Casimir inequalities for a spin-½ Heisenberg strip with three sites, one square and two pentagons per cell

Each cell n ∈ ℤ has spins aₙ, bₙ and cₙ of length ½ (ħ = 1), and

H = Σₙ [aₙ·cₙ + aₙ·aₙ₊₁ + aₙ·bₙ₊₁ + bₙ·cₙ₊₁ + cₙ·aₙ₊₂].

Bound the ground-state energy per cell, e, in exact rationals by adding angular momenta.

Bounds and percentage ranges are rounded outwards (lower ends down, upper ends up), but a fraction's decimal after ≈ is rounded to the nearest. The gap and percentages come from the printed bounds.

Averaged over n, let x = ⟨aₙ·cₙ⟩, y = ⟨aₙ·aₙ₊₁⟩, z = ⟨aₙ·bₙ₊₁⟩, u = ⟨bₙ·cₙ₊₁⟩ and v = ⟨cₙ·aₙ₊₂⟩, so that e = x + y + z + u + v. A block here is two groups of spins, with one coupling inside each and one between them. The pairs in a group of total length A add up to [A(A + 1) − Σs(s + 1)]/2, and groups of lengths A ≥ B have a scalar product in [−B(A + 1), AB]. A block's lowest level is a linear inequality on the means, and a linear program combines these.

Single bonds give x ≥ −3/4, y ≥ −3/4, z ≥ −3/4, u ≥ −3/4 and v ≥ −3/4, so e ≥ −3/4 − 3/4 − 3/4 − 3/4 − 3/4 = −15/4 = −3.75.

Blocks of three spins:
- c₁·(a₁ + a₃) ≥ −½×(1 + 1), so x + v ≥ −1 (the last optimum had −3/2).
- a₂·(a₁ + a₃) ≥ −½×(1 + 1), so y ≥ −1/2 (was −3/4).
- b₂·(a₁ + c₃) ≥ −½×(1 + 1), so z + u ≥ −1 (was −3/2).
Then e = (x + v) + y + (z + u) ≥ −1 − 1/2 − 1 = −5/2 = −2.5. An optimal point is x = −1/2, y = −1/2, z = −1/2, u = −1/2, v = −1/2.

Blocks of four spins:
- a₁·(c₁ + a₂ + b₂) ≥ −½×(3/2 + 1), so x + y + z ≥ −5/4 (was −3/2).
- c₂·(b₁ + a₂ + a₄) ≥ −½×(3/2 + 1), so x + u + v ≥ −5/4 (was −3/2).
- a₂·(a₁ + a₃ + b₃) ≥ −½×(3/2 + 1), so 2y + z ≥ −5/4 (was −3/2).
- a₃·(c₁ + a₂ + b₄) ≥ −½×(3/2 + 1), so y + z + v ≥ −5/4 (was −3/2).
Then e = (1/4)(x + y + z) + (3/4)(x + u + v) + (1/4)(2y + z) + (1/4)(y + z + v) + (1/4)(z + u) ≥ −5/16 − 15/16 − 5/16 − 5/16 − 1/4 = −17/8 = −2.125. An optimal point is x = −3/8, y = −3/8, z = −1/2, u = −1/2, v = −3/8.

Blocks of five spins:
- a₂·(a₁ + c₂ + a₃ + b₃) ≥ −½×(2 + 1), so x + 2y + z ≥ −3/2 (was −13/8).
- a₃·(c₁ + a₂ + c₃ + b₄) ≥ −½×(2 + 1), so x + y + z + v ≥ −3/2 (was −13/8).
- a₃·(c₁ + a₂ + a₄ + b₄) ≥ −½×(2 + 1), so 2y + z + v ≥ −3/2 (was −13/8).
Then e = (1/5)(x + 2y + z) + (1/5)(x + y + z + v) + (3/5)(x + u + v) + (1/5)(2y + z + v) + (2/5)(z + u) ≥ −3/10 − 3/10 − 3/4 − 3/10 − 2/5 = −41/20 = −2.05. An optimal point is x = −7/20, y = −7/20, z = −9/20, u = −11/20, v = −7/20.

Blocks of six spins:
- a₃·(c₁ + a₂ + c₃ + a₄ + b₄) ≥ −½×(5/2 + 1), so x + 2y + z + v ≥ −7/4 (was −37/20).
Then e = (1/2)(x + 2y + z + v) + (1/2)(x + u + v) + (1/2)(z + u) ≥ −7/8 − 5/8 − 1/2 = −2. An optimal point is x = −1/4, y = −1/4, z = −1/2, u = −1/2, v = −1/2.

Bring in the uncoupled p = ⟨bₙ·aₙ₊₁⟩, q = ⟨aₙ·aₙ₊₂⟩ and r = ⟨bₙ·aₙ₊₃⟩, which must cancel in the end:
- With b₁ + a₂ + a₄ of length ½ or 3/2, 3 c₂·(b₁ + a₂ + a₄) + b₁·a₂ + b₁·a₄ + a₂·a₄ is at least −9/4 − 3/4 = −3 or −15/4 + 3/4 = −3, so 3x + 3u + 3v + p + q + r ≥ −3.
- (b₁ + a₂ + c₂)² ≥ 3/4 (spin ½ or more) puts its three pairs' sum at or above (3/4 − 3×3/4)/2, so x + u + p ≥ −3/4.
- (a₁ + a₂ + a₃)² ≥ 3/4 (spin ½ or more) puts its three pairs' sum at or above (3/4 − 3×3/4)/2, so 2y + q ≥ −3/4.
- With a₁ + b₂ of length 0 or 1, −2 a₃·(a₁ + b₂) + a₁·b₂ is at least 0 − 3/4 = −3/4 or −1 + 1/4 = −3/4, so z − 2p − 2q ≥ −3/4.
- b₁·a₄ ≤ ½×½, so r ≤ 1/4.
Then e = (3/7)(x + 2y + z + v) + (5/28)(3x + 3u + 3v + p + q + r) + (1/28)(x + u + p) + (1/28)(2y + z + v) + (1/28)(2y + q) + (3/7)(z + u) + (3/28)(z − 2p − 2q) − (5/28)r ≥ −3/4 − 15/28 − 3/112 − 3/56 − 3/112 − 3/7 − 9/112 − 5/112 = −109/56 ≈ −1.9464. An optimal point is x = −1/4, y = −23/56, z = −11/28, u = −17/28, v = −2/7, p = 3/28, q = 1/14, r = 1/4.

All two-group blocks of up to six among nine consecutive spins (ordered a₁, b₁, c₁, a₂, …), with 24 unknowns, give e ≥ −1.8186 from 21 inequalities, a separate certificate that is not printed. The uncoupled p, q and r were picked with hindsight, by trying subsets of the means in this program's certificate.

From above, take products of blocks in which two groups at full length are coupled to their least total spin. The projection theorem gives the moments, and a bond between blocks has their product. Periods of 1, 2 and 3 cells were searched.
- Single spins, repeated every two cells: point a₁, b₂, c₂ up and b₁, c₁, a₂ down. Then x = −1/4, y = −1/4, z = 1/4, u = −1/4 and v = −1/4, so e ≤ −3/4 = −0.75.
- Pairs, repeated every two cells: couple a₁ with a₂ to a singlet, so that ⟨a₁·a₂⟩ = −3/4; likewise b₁ with c₂; likewise b₂ with c₃. Then x = 0, y = (−3/4 + 0)/2 = −3/8, z = 0, u = −3/4 and v = 0, so e ≤ −9/8 = −1.125.
- Up to five spins, repeated every three cells: couple a₁ + a₃ + b₃ (spin 3/2) with c₁ + a₂ (spin 1) to total spin ½, pointing up, so that, for example, ⟨a₁·c₁⟩ = −5/12, ⟨aᶻ₁⟩ = 5/18 and ⟨cᶻ₁⟩ = −1/6; couple b₁ with c₂ to a singlet, so that ⟨b₁·c₂⟩ = −3/4; likewise b₂ with c₃. Then x = (−5/12 + 2×0)/3 = −5/36, y = (−2×5/12 + 25/324)/3 = −245/972, z = (2×0 − 5/12)/3 = −5/36, u = (−2×3/4 − 5/108)/3 = −167/324 and v = (−5/12 + 2×0)/3 = −5/36, so e ≤ −1151/972 ≈ −1.1842.

Numerically, locally translation-invariant density matrices on 11 spins certify e ≥ −1.681 (1 s for the best cluster tried), and a matrix-product state of bond dimension 32 certifies e ≤ −1.522 (2 s). The gap between the rational bounds −1.8186 (from all two-group blocks) and −1151/972 is 0.634, about 42% of |e| ≈ 1.522. By the numerical bounds, the rational lower bound's own error is 21 to 47% of that gap.

The matrix-product state has x = −0.183, y = −0.264, z = −0.279, u = −0.497, v = −0.299, p = 0.071, q = 0.066 and r = 0.169 (uncertified). Its excess over −109/56, which includes its own error, is the sum of each inequality's slack times its multiplier:

inequality | slack | multiplier | product
x + 2y + z + v ≥ −7/4 | 0.461 | 3/7 | 0.198
3x + 3u + 3v + p + q + r ≥ −3 | 0.369 | 5/28 | 0.066
x + u + p ≥ −3/4 | 0.141 | 1/28 | 0.005
2y + z + v ≥ −3/2 | 0.394 | 1/28 | 0.014
2y + q ≥ −3/4 | 0.288 | 1/28 | 0.010
z + u ≥ −1 | 0.224 | 3/7 | 0.096
z − 2p − 2q ≥ −3/4 | 0.197 | 3/28 | 0.021
r ≤ 1/4 | 0.081 | 5/28 | 0.014

These products, from the rounded means, add up to 0.424.

With coupling J on the v bonds, e = x + y + z + u + Jv. Keep to coupled pairs. Other blocks then matter too:
- c₂·(b₁ + a₂) ≥ −½×(1 + 1), so x + u ≥ −1.

J | optimal x, y, z, u, v | e ≥
0 to 1 | −1/2, −1/4, −1/2, −1/2, −1/4 | −7/4 − (1/4)J
1 to 2 | −1/4, −1/4, −1/2, −1/2, −1/2 | −3/2 − (1/2)J
2 to 4 | −1/4, −1/4, −1/4, −1/4, −3/4 | −1 − (3/4)J